Three lower bounds compared for a linear-plus-quadratic potential in three dimensions

(a) A particle in three dimensions has H = −∇² + V with V = r²/5 + r/2 (ħ²/2m = 1). E₀ is its lowest energy. Bound E₀ by a solvable potential, by a factorization and by Temple's inequality.
(b) E₀ is its lowest energy with angular momentum ℓ = 2. The rest is as in (a).

Bounds are rounded outwards (lower ones down, upper ones up), and energy variances are rounded up. Gaps, percentages and ratios of misses come from the rounded numbers as printed.

(a) The ground state has no node, so work among radial states. Here ∇²ψ = ψ″ + 2ψ′/r, with weight r².

The isotonic potential V₀ = 121r²/625 − 4/(25r²) has levels eₙ = (11/25)(4n + 13/5). Since
  r²(V − V₀ − 19/30) = 4r⁴/625 + r³/2 − 19r²/30 + 4/25 = (r − 5/6)²(4r²/625 + 383r/750 + 16/75) + r/1080 + 8/675 ≥ 0
min–max gives E₀ ≥ 143/125 + 19/30 = 1333/750.

For real W(r), integrating ‖ψ′ + Wψ‖² by parts gives H = A†A + U, with A = d/dr + W and U = V + div W − W², where div W = W′ + 2W/r (it is enough to treat ψ that vanish near r = 0). As A†A ≥ 0, E₀ ≥ inf U, and a number lies under U if the difference can be written with no negative term. With W = br + a, U = (1/5 − b²)r² + (1/2 − 2ab)r + 3b − a² + 2a/r, and inf U is largest near a = 0.232 and b = 0.447. For W = 7r/16 + 1/4,
  div W = 21/16 + 1/(2r) and W² = 49r²/256 + 7r/32 + 1/16
  U = 11r²/1280 + 9r/32 + 5/4 + 1/(2r)
  r(U − 2) = 11r³/1280 + 9r²/32 − 3r/4 + 1/2 = (9/32)(r − 4/3)² + 11r³/1280 ≥ 0
so E₀ ≥ 2.

Let E₁ be the next level in this sector. The isotonic potential V₀ = 49r²/256 − 39/(256r²) has levels eₙ = (7/16)(4n + 21/8). Since
  r²(V − V₀ − 71/128) = 11r⁴/1280 + r³/2 − 71r²/128 + 39/256 = (r − 1)²(11r²/1280 + 331r/640 + 59/1280) + (17/40)(r − 1/2)² ≥ 0
min–max gives E₁ ≥ 371/128 + 71/128 = 221/64 > 17/5. If E₁ ≥ ρ, then (H − E₀)(H − ρ) ≥ 0, so a state of mean energy η < ρ and variance σ² gives Temple's bounds η − σ²/(ρ − η) ≤ E₀ ≤ η.

For ψ = (1 + 3r/2)φ with φ = e^(−3r/2), (H − 2)ψ = (3r³/10 + 19r²/20 − 47r/8 + 19/4)φ. Averaging over the normalized φ², ⟨rⁿ⁺¹⟩/⟨rⁿ⟩ = (n + 3)/3, so ⟨r⟩ = 1, ⟨r²⟩ = 4/3, ⟨r³⟩ = 20/9, ⟨r⁴⟩ = 40/9, ⟨r⁵⟩ = 280/27 and ⟨r⁶⟩ = 2240/81. Then
  ‖ψ‖² = ⟨9r²/4 + 3r + 1⟩ = 3 + 3 + 1 = 7
  (ψ, (H − 2)ψ) = ⟨9r⁴/20 + 69r³/40 − 629r²/80 + 5r/4 + 19/4⟩ = 2 + 23/6 − 629/60 + 5/4 + 19/4 = 27/20
  ‖(H − 2)ψ‖² = ⟨9r⁶/100 + 57r⁵/100 − 1049r⁴/400 − 133r³/16 + 13933r²/320 − 893r/16 + 361/16⟩ = 112/45 + 266/45 − 1049/90 − 665/36 + 13933/240 − 893/16 + 361/16 = 443/144
so η = 2 + (27/20)/7 = 307/140 and σ² = (443/144)/7 − (27/140)² < 0.403. Thus E₀ ≥ 307/140 − 0.403/(17/5 − 307/140) = 16917/9100 > 1.859.

So 2.000 ≤ E₀ ≤ 2.193, a gap of 9.1% of the zero-point energy. Numerically (uncertified) E₀ ≈ 2.1267. On the same scale the lower bounds 1.777, 2.000 and 1.859 miss it by 16%, 6.0% and 13%, and the upper by 3.1%. Here the factorization comes 0.2677/0.1267 ≈ 2.1 times closer than Temple's inequality.

(b) Writing ψ = r²Yf(r), with Y a spherical harmonic, makes f a radial function in 7 dimensions, with ∇²f = f″ + 6f′/r and weight r⁶.

The isotonic potential V₀ = 49r²/256 − 639/(256r²) has levels eₙ = (7/16)(4n + 47/8). Since
  r²(V − V₀ − 41/25) = 11r⁴/1280 + r³/2 − 41r²/25 + 639/256 = r(r − 2)²(11r/1280 + 171/320) + (741/1600)(r − 30/13)² + 99/3328 ≥ 0
min–max gives E₀ ≥ 329/128 + 41/25 = 13473/3200.

For real W(r), integrating ‖f′ + Wf‖² by parts gives H = A†A + U, with A = d/dr + W and U = V + div W − W², where div W = W′ + 6W/r (it is enough to treat f that vanish near r = 0). With W = br + a, U = (1/5 − b²)r² + (1/2 − 2ab)r + 7b − a² + 6a/r, and inf U is largest near a = 0.249 and b = 0.447. For W = 11r/25 + 13/50,
  div W = 77/25 + 39/(25r) and W² = 121r²/625 + 143r/625 + 169/2500
  U = 4r²/625 + 339r/1250 + 7531/2500 + 39/(25r)
  r(U − 1087/250) = 4r³/625 + 339r²/1250 − 3339r/2500 + 39/25 = (r − 9/4)²(4r/625 + 24/125) + (27/250)(r − 7/3)² ≥ 0
so E₀ ≥ 1087/250 = 4.348.

The isotonic potential V₀ = 49r²/256 − 639/(256r²) has levels eₙ = (7/16)(4n + 47/8). Since
  r²(V − V₀ − 13/8) = 11r⁴/1280 + r³/2 − 13r²/8 + 639/256 = (r − 2)²(11r²/1280 + 171r/320 + 2331/6080) + (9/95)(r − 51/16)² ≥ 0
min–max gives E₁ ≥ 553/128 + 13/8 = 761/128 > 47/8.

For f = φ = r^(3/2) e^(−2r), (H + 4)f = (r²/5 + r/2 + 18/r − 39/(4r²))φ. Averaging over the normalized φ², ⟨rⁿ⁺¹⟩/⟨rⁿ⟩ = (n + 10)/4, so ⟨1/r⁴⟩ = 16/189, ⟨1/r³⟩ = 8/63, ⟨1/r²⟩ = 2/9, ⟨1/r⟩ = 4/9, ⟨r⟩ = 5/2, ⟨r²⟩ = 55/8, ⟨r³⟩ = 165/8 and ⟨r⁴⟩ = 2145/32. Then
  (f, (H + 4)f) = ⟨r²/5 + r/2 + 18/r − 39/(4r²)⟩ = 11/8 + 5/4 + 8 − 13/6 = 203/24
  ‖(H + 4)f‖² = ⟨r⁴/25 + r³/5 + r²/4 + 36r/5 + 141/10 − 39/(4r) + 324/r² − 351/r³ + 1521/(16r⁴)⟩ = 429/160 + 33/8 + 55/32 + 18 + 141/10 − 13/3 + 72 − 312/7 + 169/21 = 4019/56
so η = −4 + 203/24 = 107/24 and σ² = 4019/56 − (203/24)² = 905/4032. Thus E₀ ≥ 107/24 − (905/4032)/(47/8 − 107/24) = 8187/1904 > 4.299.

So 4.348 ≤ E₀ ≤ 4.459, a gap of 2.5% of the height above the bottom of the well. Numerically (uncertified) E₀ ≈ 4.4139. On the same scale the lower bounds 4.210, 4.348 and 4.299 miss it by 4.6%, 1.5% and 2.6%, and the upper by 1.0%. Here the factorization comes 0.1149/0.0659 ≈ 1.7 times closer than Temple's inequality.